A quantum dot of 18 unit cubes in three layers

Layer 1:
A B · ·
C · D ·
E F · ·
G · · ·

Layer 2:
· · · ·
H I J K
L M · ·
N O P ·

Layer 3:
· · · ·
Q · · ·
· · · ·
· R · ·

Layers are stacked along z, with x to the right and y up the page. Bound the lowest eigenvalue λ of the continuum −∇² in the union of A to R, with ψ = 0 on its surface. How is the kinetic energy shared between the directions?

Bounds, including the ranges in percent, are rounded outwards (lower ones down, upper ones up). Gaps and those ranges come from the printed bounds.

Enlarging the dot lowers λ, so the enclosing 4×4×3 box gives λ ≥ π²(1/16 + 1/16 + 1/9) ≥ 2.330. The ball of the same volume 18, with a radius just under 1.6258, lies lower too (Faber–Krahn), so λ ≥ π²/1.6258² ≥ 3.733. Along a wall-to-wall chord of length ℓ, the kinetic energy is at least π²/ℓ² per unit probability. Summed over the axis-parallel chords through a point, 1/ℓ² is 1/16 + 1/9 + 1/9 = 41/144 in H; 1/9 + 1/9 + 1/4 = 17/36 in N and O; 1/16 + 1/4 + 1/4 = 9/16 in E; 1/9 + 1/4 + 1/4 = 11/18 in L and M; 1/16 + 1/9 + 1 = 169/144 in C and I; 1/16 + 1/4 + 1 = 21/16 in A, G and J; and no less in B, D, F, K, P, Q and R. So λ ≥ 41π²/144 ≥ 2.810.

A plane section, which costs at least its own lowest level (certified separately), can replace two of the chords. Each cube then pays for its section and for the chord normal to it.

normal | sections and their lower bounds | a cheapest cube | λ ≥
x | ACEGHLNQ 3.40; FIMOR 7.68; DJ 12.33; B, K, P 19.73 | H: 3.40 + π²/16 | 4.01
y | EFLM 4.93; GNOPR 7.68; CDHIJKQ 7.74; AB 12.33 | E: 4.93 + π²/16 | 5.54
z | HIJKLMNOP 3.40; ABCEFG 7.99; D, Q, R 19.73 | H: 3.40 + π²/9 | 4.49

The inscribed 1×3×2 box CEGHLN gives λ ≤ 49π²/36 ≤ 13.44. A better trial state mixes the normalized ground states of four boxes, each extended by zero: u₁ on CEGHLN (1×3×2, level 13.44), u₂ on HILMNO (2×3×1, level 13.44), u₃ on EFLM (2×1×2, level 14.81) and u₄ on ACEG (1×4×1, level 20.36). Where they overlap, (∫uᵢuⱼ, ∫∇uᵢ·∇uⱼ) is (0.360, 2.18) for u₁u₂; (0.429, 2.60) for u₁u₃ and u₂u₃; (0.535, 6.92) for u₁u₄; (0.209, 1.15) for u₃u₄. These are rounded to the safe side, and ψ = 10u₁ + 10u₂ + 8u₃ − u₄ has ∫ψ² ≥ 460.236 and ∫|∇ψ|² ≤ 4767.4, so λ ≤ 10.36.

Hersch's method gives each shared face its own number p, and adds p∫ψ² over that face to the energy on one side and −p∫ψ² on the other, which changes nothing in total. Each cube then separates into intervals with these Robin coefficients at their ends (∞ at walls), and λ is at least the lowest cube's level. The table gives each interval's two coefficients and its ground state, with rounded constants and coordinates measured within the cube, and adds up the exact levels, each rounded down.

cube | x ends: ground state | y | z | level ≥
A | (∞, 3.4): sin(2.51x) | (−2.8, ∞): sinh(2.78(1−y)) | (∞, ∞): sin(πz) | 6.28 − 7.72 + 9.86 = 8.42
B | (−3.4, ∞): sinh(3.39(1−x)) | (∞, ∞): sin(πy) | (∞, ∞): sin(πz) | −11.51 + 9.86 + 9.86 = 8.21
C | (∞, ∞): sin(πx) | (−1.5, 2.8): sinh(1.45(1−y) + 0.57) | (∞, −0.9): sin(0.542z) | 9.86 − 2.10 + 0.29 = 8.05
D | (∞, ∞): sin(πx) | (∞, ∞): sin(πy) | (∞, −3.4): sinh(3.39z) | 9.86 + 9.86 − 11.51 = 8.21
E | (∞, 1.1): sin(2.06x) | (1.4, 1.5): cos(1.52y − 0.74) | (∞, −0.5): sin(1.17z) | 4.24 + 2.31 + 1.35 = 7.90
F | (−1.1, ∞): sinh(0.553(1−x)) | (∞, ∞): sin(πy) | (∞, −1.5): sinh(1.29z) | −0.31 + 9.86 − 1.66 = 7.89
G | (∞, ∞): sin(πx) | (∞, −1.4): sinh(1.14y) | (∞, −1.2): sinh(0.790z) | 9.86 − 1.31 − 0.63 = 7.92
H | (∞, 1.2): sin(2.09x) | (−0.6, ∞): sin(1.05(1−y)) | (0.9, 3.4): sin(1.63(1−z) + 0.45) | 4.37 + 1.10 + 2.65 = 8.12
I | (−1.2, 2.8): sinh(1.08(1−x) + 0.41) | (−1.2, ∞): sinh(0.790(1−y)) | (∞, ∞): sin(πz) | −1.18 − 0.63 + 9.86 = 8.05
J | (−2.8, 3.4): sinh(2.80(1−x) + 1.2) | (∞, ∞): sin(πy) | (3.4, ∞): sin(2.51(1−z)) | −7.83 + 9.86 + 6.28 = 8.31
K | (−3.4, ∞): sinh(3.39(1−x)) | (∞, ∞): sin(πy) | (∞, ∞): sin(πz) | −11.51 + 9.86 + 9.86 = 8.21
L | (∞, 0.4): sin(1.79x) | (0.9, 0.6): cos(1.15y − 0.67) | (0.5, ∞): sin(1.84(1−z)) | 3.20 + 1.31 + 3.37 = 7.88
M | (−0.4, ∞): sin(1.26(1−x)) | (0.7, 1.2): cos(1.26y − 0.51) | (1.5, ∞): sin(2.17(1−z)) | 1.59 + 1.59 + 4.72 = 7.90
N | (∞, 0.4): sin(1.79x) | (∞, −0.9): sin(0.542y) | (1.2, ∞): sin(2.09(1−z)) | 3.20 + 0.29 + 4.37 = 7.86
O | (−0.4, 3.4): sin(0.893(1−x) + 0.26) | (∞, −0.7): sin(0.921y) | (∞, 3.4): sin(2.51z) | 0.79 + 0.84 + 6.28 = 7.91
P | (−3.4, ∞): sinh(3.39(1−x)) | (∞, ∞): sin(πy) | (∞, ∞): sin(πz) | −11.51 + 9.86 + 9.86 = 8.21
Q | (∞, ∞): sin(πx) | (∞, ∞): sin(πy) | (−3.4, ∞): sinh(3.39(1−z)) | 9.86 + 9.86 − 11.51 = 8.21
R | (∞, ∞): sin(πx) | (∞, ∞): sin(πy) | (−3.4, ∞): sinh(3.39(1−z)) | 9.86 + 9.86 − 11.51 = 8.21

Hence λ ≥ 7.86, set by N, which beats the planes' 5.54. Subdividing tightens this. Each row below uses the optimal p on its grid for the lower bound, and Rayleigh–Ritz with piecewise triquadratic functions for the upper one. Graded parts grow as 1:3:5 from both ends.

parts per side | numbers p | functions | lower | upper | gap/upper | time
1 | 22 | 45 | 7.94 | 9.18 | 14% | 9 ms
2 equal | 304 | 699 | 8.17 | 8.96 | 8.8% | 50 ms
4 equal | 2944 | 7287 | 8.48 | 8.87 | 4.4% | 0.7 s
4 graded | 2944 | 7287 | 8.58 | 8.84 | 2.9% | 0.7 s
6 graded | 10512 | 26675 | 8.69 | 8.83 | 1.6% | 5.9 s

Let T be the ground state's kinetic energy along one axis. Multiplying that term by t is the same as dividing lengths along the axis by √t, and the new level is at most 8.83 + (t − 1)T.

axis | t | lower | upper | hence
x | 0.64 | 7.26 | 7.47 | T ≤ 4.37
x | 1.44 | 9.92 | 10.21 | T ≥ 2.47
y | 0.64 | 7.78 | 8.01 | T ≤ 2.92
y | 1.44 | 9.35 | 9.63 | T ≥ 1.18
z | 0.64 | 7.25 | 7.46 | T ≤ 4.39
z | 1.44 | 9.95 | 10.24 | T ≥ 2.54

With 8.69 ≤ λ ≤ 8.83, T is 27% to 51% of λ along x (the best trial state has 38.4%), 13% to 34% of λ along y (the best trial state has 22.7%) and 28% to 51% of λ along z (the best trial state has 38.9%).